Cutting the cation of peropyrene into fragments: lower bounds in the extended Hubbard model

The neutral parent is C₂₆H₁₄, with the SMILES c1cc2ccc3c4ccc5cccc6ccc(c7ccc(c1)c2c37)c4c56. Its 26 carbons, numbered in that order, have one π orbital each, and the 32 bonds are 1–2–…–22, 23–24, 25–26, 1–22, 3–23, 6–24, 7–25, 10–26, 14–26, 17–25, 18–24 and 21–23. The Hamiltonian is H = −t Σ hᵢⱼ + U Σ nᵢ↑nᵢ↓ + V Σ (nᵢ − 1)(nⱼ − 1), where hᵢⱼ = Σσ (c†ᵢσ cⱼσ + h.c.) hops along a bond. Here t = 1, U = 3 and V = 0.5 on the bonds, so energies are in units of t.

We bound E₀, the lowest energy of this finite lattice model with 25 π electrons, using interacting pieces of at most six atoms.

Bounds are rounded outwards (lower ones down, upper ones up). Gaps and percentages come from the printed numbers.

From above, the best determinant found gives −21.669 and a matrix-product state of bond dimension 300 gives E₀ ≤ −24.011, with a hopping energy of −34.2. For a lower bound, put xᵢ = nᵢ − 1 and qᵢ = xᵢ²/2. Since Σxᵢ = −1, the on-site terms equal 3Σqᵢ − 1.5, and any multiple μ(Σxᵢ + 1) can be subtracted. If H is cut into pieces, E₀ is at least the sum of their lowest eigenvalues, each taken over all electron numbers N and spins S (Anderson's bound).

Start with the bonds. Each term is shared equally among those of the 32 pieces that contain it. Here μ = −2.4, which leaves a constant of 0.9. Like pieces share a row.

piece | how many | N, S | energy ≥
−h₁₂ + 1.5(q₁ + q₂) + 1.2(x₁ + x₂) + 0.5x₁x₂ | 8 | 2, 0 | −1.562
−h₂₃ + 1.5q₂ + q₃ + 1.2x₂ + 0.8x₃ + 0.5x₂x₃ | 12 | 2, 0 | −1.687
−h₃,₂₃ + q₃ + q₂₃ + 0.8(x₃ + x₂₃) + 0.5x₃x₂₃ | 12 | 2, 0 | −1.766

So E₀ ≥ 0.9 − 8×1.562 − 12×1.687 − 12×1.766 = −53.032. The pieces' ground states disagree: ⟨q₂⟩ is 0.189 in {1, 2} but 0.211 in {2, 3} (the symmetry-averaged trial state has 0.161). Moving a little of a term to the piece where it contributes the higher energy raises the sum.

The next table tunes the shares, then adds a free-electron piece that spans the whole graph (its minimum is −Σ|one-electron levels|), and then lets overlapping pieces trade terms Sᵢ·Sⱼ, xᵢxⱼ and longer hops that cancel in the sum. Each entry has its own tuned μ.

pieces | how many | atoms in each | equal | tuned | free piece | trades | gap/hopping energy | seconds
bonds | 32 | 2 | −52.87 | −52.55 | −34.46 | −34.46 | 31% | 1.2
stars (an atom and its neighbours) | 26 | 3–4 | −31.53 | −28.66 | −28.58 | −28.24 | 12% | 3.1
connected triples | 50 | 3 | −35.96 | −33.80 | −30.63 | −30.26 | 18% | 3.5
hexagons | 7 | 6 | −30.27 | −30.15 | −28.35 | −28.03 | 12% | 12
connected sets of four | 92 | 4 | −36.14 | −28.21 | −28.12 | −27.21 | 9.4% | 25
bonds with all their neighbours | 32 | 4–6 | −31.47 | −27.81 | −27.71 | −26.15 | 6.3% | 34

For the bonds with all their neighbours, the three steps remove 49%, 1% and 21% of the equal shares' gap. The connected sets of four end above the hexagons, although the latter have up to six atoms.

Here is a whole certificate on the hexagons, with the shares from the column “free piece” rounded. Here μ = −1, which leaves a constant of −0.5. Copies are images under the symmetries of H. A piece's slack is its mean in the symmetry-averaged trial state less its bound.

piece | copies | N, S | energy ≥ | slack
−0.95(h₁₂ + h₁,₂₂) − 0.6(h₂₃ + h₂₁,₂₂) − 0.2(h₃,₂₃ + h₂₁,₂₃) + 3(q₁ + q₂ + q₂₂) + 1.6(q₃ + q₂₁) + 0.9q₂₃ + 0.95(x₁ + x₂ + x₂₂) + 0.4(x₃ + x₂₁) + 0.3x₂₃ + 0.5(x₁x₂ + x₁x₂₂ + x₂x₃ + x₂₁x₂₂) + 0.4(x₃x₂₃ + x₂₁x₂₃) | 2 | 6, 0 | −2.633 | 0.382
−0.6(h₃₄ + h₅₆) − 0.3h₃,₂₃ − 0.85h₄₅ − 0.25(h₆,₂₄ + h₂₃,₂₄) + 1.4q₃ + 3(q₄ + q₅) + 2.05q₆ + 1.05q₂₃ + 1.3q₂₄ + 0.55x₃ + 0.95(x₄ + x₅) + 0.65x₆ + 0.35x₂₃ + 0.4x₂₄ + 0.5(x₃x₄ + x₄x₅ + x₅x₆) + 0.1x₃x₂₃ + 0.45x₆x₂₄ + 0.25x₂₃x₂₄ | 4 | 6, 0 | −1.995 | 0.505
−0.15(h₆₇ + h₆,₂₄ + h₇,₂₅ + h₁₇,₁₈ + h₁₇,₂₅ + h₁₈,₂₄) + 0.95(q₆ + q₇ + q₁₇ + q₁₈) + 0.4(q₂₄ + q₂₅) + 0.25(x₆ + x₇ + x₁₇ + x₁₈) + 0.2(x₂₄ + x₂₅) + 0.5(x₆x₇ + x₁₇x₁₈) + 0.05(x₆x₂₄ + x₇x₂₅ + x₁₇x₂₅ + x₁₈x₂₄) | 1 | 5, 1/2 | −0.598 | 0.417
−0.05(h₁₂ + h₁,₂₂ + h₁₁,₁₂ + h₁₂,₁₃) − 0.4(h₂₃ + h₃₄ + h₅₆ + h₇₈ + h₉,₁₀ + h₁₀,₁₁ + h₁₃,₁₄ + h₁₄,₁₅ + h₁₆,₁₇ + h₁₈,₁₉ + h₂₀,₂₁ + h₂₁,₂₂) − 0.5(h₃,₂₃ + h₁₀,₂₆ + h₁₄,₂₆ + h₂₁,₂₃ + h₂₃,₂₄ + h₂₅,₂₆) − 0.15(h₄₅ + h₈₉ + h₁₅,₁₆ + h₁₉,₂₀) − 0.85(h₆₇ + h₁₇,₁₈) − 0.6(h₆,₂₄ + h₇,₂₅ + h₁₇,₂₅ + h₁₈,₂₄) + 0.05(x₁ + x₂ + x₃ + x₄ + x₅ + x₈ + x₉ + x₁₀ + x₁₁ + x₁₂ + x₁₃ + x₁₄ + x₁₅ + x₁₆ + x₁₉ + x₂₀ + x₂₁ + x₂₂) + 0.1(x₆ + x₇ + x₁₇ + x₁₈) | 1 | free | −14.068 | 1.199

So E₀ ≥ −0.5 − 2×2.633 − 4×1.995 − 0.598 − 14.068 = −28.412. The slacks of all copies add up to 4.400, which is this certificate's gap up to rounding, and 46% of that lies in the piece on {3, 4, 5, 6, 23, 24} and its images. The best entry in the table of all the cuts gives −26.15 ≤ E₀ ≤ −24.011.